9 + 4 unequal charges on the sphere S⁴ with the logarithmic repulsion −ln r

13 classical particles lie on the unit sphere in ℝ⁵: 9 of kind A with charge q = 1 and 4 of kind B with charge q = 6. A pair at chord distance r has the energy qq′ times −ln r. Enclose the lowest total energy E₀.

Bounds are rounded outwards (lower ones down, upper ones up). Unless stated otherwise, gaps come from the printed bounds.

With t = x·y = 1 − r²/2, two unit charges have f(t) = −½ ln(2 − 2t). The zonal polynomials of S⁴ are P₁ = t, P₂ = (5t² − 1)/4, P₃ = (7t³ − 3t)/4, P₄ = (21t⁴ − 14t² + 1)/8, … By the addition theorem, Σ_ij z_i z_j P_k(t_ij) ≥ 0 for any weights z.

First take z = q. Then any h = Σ c_k P_k ≤ f with c₁, c₂, … ≥ 0 gives E₀ ≥ [1089c₀ − 153h(1)]/2, as Σq = 33 and Σq² = 153. That is the Delsarte–Yudin problem for M = 121/17 ≈ 7.118 equal particles. If their low multipoles vanished, a particle's partners would have Σ t^j = M⟨t^j⟩ − 1, with the uniform average ⟨t^j⟩, that is −1, 0.4235, −1, … The best h of degree m touches f at the nodes t of their Gauss or Radau rule, with weights w, and proves 76.5 Σ w f. The table uses the unrounded t and w.
m | t (w) | f(t) | lower bound
1 | −0.163 (6.12) | −0.4223 | −197.63
2 | −1 (0.35), −0.113 (5.77) | −0.6931, −0.3999 | −195.04

A single h touches f at the same t for all pairs, whatever their charges. Instead give pairs of the kinds a and b their own h_ab = c_ab + Σ G_k[a, b] P_k ≤ f. If the matrices G_k are positive semidefinite, each multipole term T_k = ½ Σ_ij q_i q_j G_k[a_i, a_j] P_k(t_ij) is nonnegative, and E is a constant plus Σ_pairs qq′(f − h_ab) + Σ T_k. A certificate of degree 3, checked in interval arithmetic, is
h_AA = −0.29309 + 0.5841 P₁ + 0.2693 P₂ + 0.1031 P₃
h_AB = −0.31469 + 0.5015 P₁ + 0.1276 P₂ + 0.0046 P₃
h_BB = −0.34032 + 0.4306 P₁ + 0.0605 P₂ + 0.0003 P₃
The G_k pass an exact positivity test, with determinants 1.1×10⁻⁵, 1.1×10⁻⁵, 9.8×10⁻⁶. The constant is qq′c_ab for each pair, less ½q² Σ_k G_k[a, a] for each particle:
E₀ ≥ 36 × (−0.29309) + 216 × (−0.31469) + 216 × (−0.34032) − 4.5 × 0.9565 − 72 × 0.4914 = −191.71845.

Semidefinite programs give the best certificates. The middle columns are the dual optimum's nearest shell with at least 0.05 partners, as t (partners), and are uncertified.
degree | A around A | A around B | B around B | lower bound | seconds
1 | 0.086 (8) | −0.083 (9) | −0.284 (3) | −196.22 | 0.08
2 | 0.357 (5.16) | 0 (9) | −0.333 (3) | −192.58 | 0.1
3 | 0.469 (5.01) | −0.011 (8.52) | −0.296 (3) | −191.701 | 0.2
4 | 0.519 (3.87) | 0.012 (8.65) | −0.318 (3) | −191.532 | 0.2
7 | 0.516 (3.87) | 0.014 (8.65) | −0.319 (3) | −191.532 | 0.2
14 | 0.516 (3.87) | 0.014 (8.65) | −0.319 (3) | −191.532 | 0.6

The best of 800 numerical descents has its nearest pairs in these ranges (up to four in a row).
pairs | t (partners) | energy of all such pairs
A around A | 0.67 (0.44), 0.6 (0.44), 0.51 (0.67), 0.44 to 0.36 (2.89) | −8.857
A around B | 0.1 to 0.04 (6.25), −0.13 (1.5), −0.62 (0.5), −0.74 (0.75) | −79.731
B around B | −0.28 to −0.3 (3) | −102.461
So −191.532 ≤ E₀ ≤ −191.049. Relative to the correlation energy (the 61.66 saved over random positions), the gap is 6.5% with a single h of degree 2, and with matrices 8.4% at degree 1, 2.5% at 2, 1.1% at 3, 0.78% at 4, 0.78% at 7 and 0.78% at 14.

From unrounded values, the last gap comes from T₄ (29%), f − h on AB pairs (25%), T₃ (15%), f − h on AA pairs (15%) and other terms, each no larger (16% in all). In the degree-14 certificate, the top eigenvectors of G₁, G₂, …, times the charges, weight a B 5.12, 2.93, 0.23, −1.43 times as much as an A, against the charge ratio 6.